A ring of 23 squares around 1/6 of a flux quantum

· · A · · · ·
· · B C · · ·
D E F G H I J
K L ○ ○ ○ M N
O P Q R S T ·
· · · U V W ·

A flux f = 1/6 threads the hole ○, and the lettered unit squares are field-free, with Neumann walls. Bound the lowest eigenvalue λ₁ of the continuum magnetic Laplacian.

Bounds, including those on the difference between two levels, are rounded outwards (lower ones down, upper ones up). Gaps and that difference come from the printed bounds.

For an upper bound, let ψ have constant modulus, and let its phase change only across the strips from the hole to the outside: H and Q of length 1; CG, KL, MN, RU and SV of length 2; ABF of length 3. They add like resistors, to Σ1/length = 29/6, so λ₁ ≤ (π/3)²/(23×29/6) ≤ 0.00987.

From below, split ψ into its means on the squares and a remainder, which costs at least π². That gives 1/λ₁ ≤ 1/a + 1/π², where a is the lowest level of the squares' graph Laplacian, with the phase π/3 on PQ. Less 0.00467, that matrix has these Gaussian pivots:

square | neighbours | diagonal | pivot
A | B | 0.99533 | 0.995
B | A C F | 2.99533 | 1.991
C | B G | 1.99533 | 1.493
D | E K | 1.99533 | 1.995
E | D F L | 2.99533 | 2.494
F | B E G | 2.99533 | 1.923
G | C F H | 2.99533 | 1.397
H | G I | 1.99533 | 1.279
I | H J M | 2.99533 | 2.214
J | I N | 1.99533 | 1.544
K | D L O | 2.99533 | 2.347
L | E K P | 2.99533 | 1.697
M | I N T | 2.99533 | 2.403
N | J M | 1.99533 | 0.645
O | K P | 1.99533 | 1.383
P | L O Q | 2.99533 | 1.112
Q | P R | 1.99533 | 1.096
R | Q S U | 2.99533 | 2.083
S | R T V | 2.99533 | 2.515
T | M S W | 2.99533 | 1.650
U | R V | 1.99533 | 1.390
V | S U W | 2.99533 | 1.374
W | T V | 1.99533 | 0.00010

All 23 are positive, so a > 0.00467 and λ₁ ≥ 0.00466. On Crouzeix–Raviart triangles of diameter h:

h | edges | Liu's bound | linear Ritz | gap/Ritz | time
1 | 155 | 0.00505 | 0.00635 | 20% | 30 ms
1/2 | 586 | 0.00539 | 0.00592 | 9.0% | 60 ms
1/4 | 2276 | 0.00554 | 0.00576 | 3.8% | 0.1 s
1/8 | 8968 | 0.005605 | 0.005689 | 1.5% | 0.5 s

Given Liu's bound on a higher level, Lehmann–Goerisch with quartic elements encloses two.

f | graph bound | given | λ₁ | λ₂ | strips' bound
1/12 | 0.00116 | λ₃ ≥ 0.232 | 0.001414 to 0.001415 | 0.1463 to 0.1464 | π²/4002 ≤ 0.00247
1/6 | 0.00466 | λ₃ ≥ 0.253 | 0.005646 to 0.005647 | 0.1274 to 0.1275 | 2π²/2001 ≤ 0.00987
1/4 | 0.0103 | λ₃ ≥ 0.278 | 0.01265 to 0.01266 | 0.1063 to 0.1064 | 3π²/1334 ≤ 0.0222
1/3 | 0.0184 | λ₃ ≥ 0.303 | 0.02236 to 0.02237 | 0.08583 to 0.08584 | 8π²/2001 ≤ 0.0395
5/12 | 0.0285 | λ₃ ≥ 0.324 | 0.03466 to 0.03467 | 0.06680 to 0.06681 | 25π²/4002 ≤ 0.0617
1/2 | 0.0391 | λ₃ ≥ 0.335 | 0.047744 to 0.047747 | 0.051441 to 0.051444 | 6π²/667 ≤ 0.0888

At f = 1/2 they avoid crossing by 0.00369 to 0.00370, and the lower quartic state has these probabilities, in percent and uncertified:

  ·   · 8.5   ·   ·   ·   ·
  ·   · 8.0 7.0   ·   ·   ·
8.8 8.4 7.6 5.9 3.1 1.2 0.7
8.5 7.9   ○   ○   ○ 0.3 0.4
8.0 6.7 4.1 1.8 0.6 0.1   ·
  ·   ·   · 1.4 0.7 0.3   ·